Stretching zero-point energy of N-iododimethylamine

Consider the 9 bonds of N-iododimethylamine (SMILES CN(C)I), leaving out all other motion: 1 is N–I (2.142 Å, a = 1.65 Å⁻¹); 2 and 3 are C–N (1.456 Å, a = 1.9 Å⁻¹); 4 and 5 are C–H (1.099 Å, a = 1.93 Å⁻¹); 6 and 7 are C–H (1.110 Å, a = 1.99 Å⁻¹); 8 and 9 are C–H (1.105 Å, a = 1.95 Å⁻¹). With Δrᵢ a bond's extension and aᵢ its Morse parameter, let xᵢ = aᵢΔrᵢ ∈ ℝ, pᵢ = −i∂/∂xᵢ and yᵢ = 1 − exp(−xᵢ). Wilson's kinetic matrix and B3LYP/def2-SVP force constants, rounded and without couplings under 0.4%, give symmetric matrices g and f. In cm⁻¹, H = p·gp + y·fy, with

p·gp = 3.64p₁² + 9.42(p₂² + p₃²) + 67.5(p₄² + p₅²) + 71.8(p₆² + p₇²) + 68.9(p₈² + p₉²) − 2.6(p₁p₂ + p₁p₃) − 3.3(p₂p₃ + p₆p₈ + p₇p₉) − 3.6(p₂p₄ + p₃p₅) − 4.4(p₂p₆ + p₃p₇) − 3(p₂p₈ + p₃p₉) − 3.5(p₄p₆ + p₅p₇) − 3.2(p₄p₈ + p₅p₉),
y·fy = 17800y₁² + 35200(y₂² + y₃²) + 36300(y₄² + y₅²) + 31300(y₆² + y₇²) + 34000(y₈² + y₉²) + 3100(y₁y₂ + y₁y₃) + 280(y₁y₆ + y₁y₇) − 280(y₁y₈ + y₁y₉) + 1300y₂y₃ + 1600(y₂y₄ + y₃y₅) + 3400(y₂y₆ + y₃y₇) + 2300(y₂y₈ + y₃y₉) + 460(y₄y₆ + y₅y₇) + 290(y₄y₈ + y₅y₉) + 500(y₆y₈ + y₇y₉).

Bound its lowest eigenvalue E. All claims are about this model, not about experiment.

Bounds, including any figure marked "at least", are rounded outwards (lower ones down, upper ones up); within lower bounds, ε and d·η/2 are rounded up, and the bonds' energies down. The percentages below come from the printed numbers.

Uncoupled, each bond would be a Morse oscillator with energy √(gᵢᵢfᵢᵢ) − gᵢᵢ/4, in all 253.633 + 2·573.478 + 2·1548.452 + 2·1481.163 + 2·1513.330 = 10486.479. Since |2gᵢⱼpᵢpⱼ| ≤ ε(gᵢᵢpᵢ² + gⱼⱼpⱼ²) for ε = |gᵢⱼ|/√(gᵢᵢgⱼⱼ), and likewise for f, paying for the cross terms leaves the shares (0.554, 0.385, 0.385, 0.878, 0.878, 0.865, 0.865, 0.893, 0.893) of the gᵢᵢ and (0.852, 0.81, 0.81, 0.965, 0.965, 0.927, 0.927, 0.947, 0.947) of the fᵢᵢ. So E ≥ 174.37 + 2·320.65 + 2·1426.02 + 2·1326.87 + 2·1392.12 = 9105.69, and with one quantum in bond 1 the next level is at least 9451.41.

Completing a square with any vector field F(x) gives p·gp ≥ div F − F·g⁻¹F. Take F = N(y − η) for a matrix N with diagonal d, so that div F = Σdᵢ(1 − yᵢ), and put η = f⁻¹d/2. What remains is a quadratic form, and

E ≥ tr N − d·η/2 whenever f − Nᵀg⁻¹N ⪰ 0.

For N = diag(163.2, 413.8, 413.8, 1497.4, 1497.4, 1438.3, 1438.3, 1475.4, 1475.4) that matrix has the pivots 9470, 14100, 12500, 2590, 2570, 1740, 1670, 863, 3.72, and E ≥ 9813 − 95.96. The choice N = √(gf) makes the matrix vanish. Its trace is half the sum of the harmonic frequencies 474.9, 1045.4, 1227.8, 2974.5, 2974.6, 3063.9, 3063.9, 3143.9, 3143.9, which before their rounding is at least 10556.43. It has d = (243.21, 564.80, 564.80, 1564.46, 1564.46, 1497.64, 1497.64, 1529.71, 1529.71) and η = (0.00588, 0.00534, 0.00534, 0.0212, 0.0212, 0.0233, 0.0233, 0.0221, 0.0221), whose unrounded values give d·η/2 ≤ 105.53.

From above, take the product of exp(−bᵢ(1 − mᵢ)xᵢ + bᵢyᵢ), with b = (69.93, 61.13, 61.13, 23.19, 23.19, 20.88, 20.88, 22.21, 22.21) and means ⟨y⟩ = m = (0.00618, 0.00548, 0.00548, 0.0212, 0.0212, 0.0233, 0.0233, 0.0221, 0.0221). Its energy is 5192.02 (kinetic) + 5192.42 (variances) + 105.91 (m·fm). Ritz's method multiplies it by polynomials in y. Each distance below is to the best opposite bound, 10450.90 or 10451.06, relative to the anharmonic correction 105.53.

method | bound | distance | time
N diagonal | ≥ 9717.04 | 696% | 30 ms
N on bonds that meet (39 entries) | ≥ 10438.5 | 12% | 80 ms
N full (81 entries) | ≥ 10450.90 | 0.15% | 30 ms
degree 0 (1 function) | ≤ 10490.4 | 37% | 60 ms
degree 2 (55 functions) | ≤ 10452.8 | 1.8% | 70 ms
degree 4 (715 functions) | ≤ 10451.13 | 0.22% | 100 ms
degree 6 (5005 functions) | ≤ 10451.06 | 0.15% | 600 ms

Temple's inequality cannot start, since 9451.41 is 1000 below the trial energy. So 10450.90 ≤ E ≤ 10451.06 for N-iododimethylamine, and the uncoupled value is too high by at least 35.

Forcing some entries of N to zero, and maximizing its trace again, shows what the 5 kinds of pair with the largest |NᵢⱼNⱼᵢ| are worth; the loss is the fall in the lower bound. Couplings are relative to the geometric mean of the diagonal, and the correlation of the y's is the Ritz state's.

pairs | bonds | in g | in f | correlation | loss
(2,3) | C–N, C–N | −0.175 | 0.018 | −0.097 | 91
(1,2) (1,3) | N–I, C–N | −0.222 | 0.062 | −0.139 | 99
(2,6) (3,7) | C–N, C–H | −0.085 | 0.051 | −0.061 | 51
(4,8) (5,9) | C–H, C–H | −0.023 | 0.004 | −0.013 | 60
(4,6) (5,7) | C–H, C–H | −0.025 | 0.007 | −0.015 | 57

For other masses, recalculate the full N, and the Ritz value at degree 6 with b and m adapted to the new g. A deuteron on bond 4 makes g₄₄ = 36.37 and 10040.90 ≤ E ≤ 10041.06. A deuteron on bond 6 makes g₆₆ = 38.71 and 10058.67 ≤ E ≤ 10058.83. A deuteron on bond 8 makes g₈₈ = 37.12 and 10050.49 ≤ E ≤ 10050.65. In this model deuterium therefore prefers bond 4 (C–H), by at least 9.4 cm⁻¹.

Gaps and ratios use the printed bounds unless stated. Intermediate decimals and uncertified values are each rounded from full precision. The final lower bound is that of the full N, kept to eight decimals.